A Delsarte–Yudin test of the tensor product of simplices with 9 and 9 vertices as a ground state of 1/(r² + 1) on S⁶³

N = 81 classical particles lie on the unit sphere in ℝ⁶⁴, and r is the chord between two. The energy E sums 1/(r² + 1) over all 3240 pairs, and E₀ is its minimum. The candidate is the tensor products of unit vectors to the vertices of regular simplices of 9 and 9 points.

Bounds are rounded outwards (lower ones down, upper ones up). Unlike other decimals, differences from a bound (also as percentages) use its printed value.

Inner products multiply. Changing a factor contributes −1/8 and −1/8 respectively, in 8 and 8 ways.

With t = x·y = 1 − r²/2, a pair has f(t) = 1/(3 − 2t). The zonal polynomials of S⁶³ are P₁ = t, P₂ = (64t² − 1)/63, P₃ = (22t³ − t)/21, … Decimals are calculated from unrounded values, and then rounded.
t | partners n | f | P₂ | P₃
−1/8 | 16 | 4/13 | 0 | 1/256
1/64 | 64 | 32/95 | −1/64 | −97/131072
So E/N = ½ Σ n f = 16352/1235. The candidate's structure factors S_k = 1 + Σ n P_k are S₁ = 0, S₂ = 0, S₃ = 2079/2048, so it's a 2-design. Any configuration's S_k are sums of squares, and for h = Σ c_k P_k,
2E/N = 81c₀ − h(1) + Σ n (f − h) + Σ_(k≥1) c_k S_k.
A bound needs h ≤ f and c₁, c₂, … ≥ 0.

Interpolating f at its own −1/8, −1/8, 1/64, 1/64 gives Newton coefficients 4/13, 32/169, 2048/16055, 0.0859361734, and h = 0.335640971 + 0.226152743 P₁ + (44352/305045) P₂ + 0.0820299837 P₃. It proves E₀/N ≥ 13.19885, and misses the candidate by (c₃S₃)/2 ≈ 0.0416.

In an ideal 2-design, the 80 partners would have Σt = −1, Σt² = 17/64. Radau quadrature puts them at −1 and the root of 5056t + 47, that is at −1, −0.0093, with weights 0.26, 79.74. Let h touch f nearby. The divided differences of f at −1, 0, 0 are
order 0: 1/5, 1/3, 1/3
order 1: 2/15, 2/9
order 2: 4/45
Newton's products expand as
t + 1 = 1 + P₁
(t + 1)t = 1/64 + P₁ + (63/64) P₂
So h = 241/720 + (2/9) P₁ + (7/80) P₂. The slack f − h = (4/45)(t + 1)t²/(3/2 − t) is nonnegative on [−1, 1). Hence E₀/N ≥ (81c₀ − h(1))/2 = (81 × 241/720 − 29/45)/2, and
13.23402 ≤ E₀/N ≤ 13.24049.

These bounds differ by 0.00647, which is 3.5% of the 0.187 saved over random positions. Of the slack, 92.6% comes from t = −1/8 and 7.4% from t = 1/64.

Lower degrees give 13.223 (degree 1, contacts at −0.013).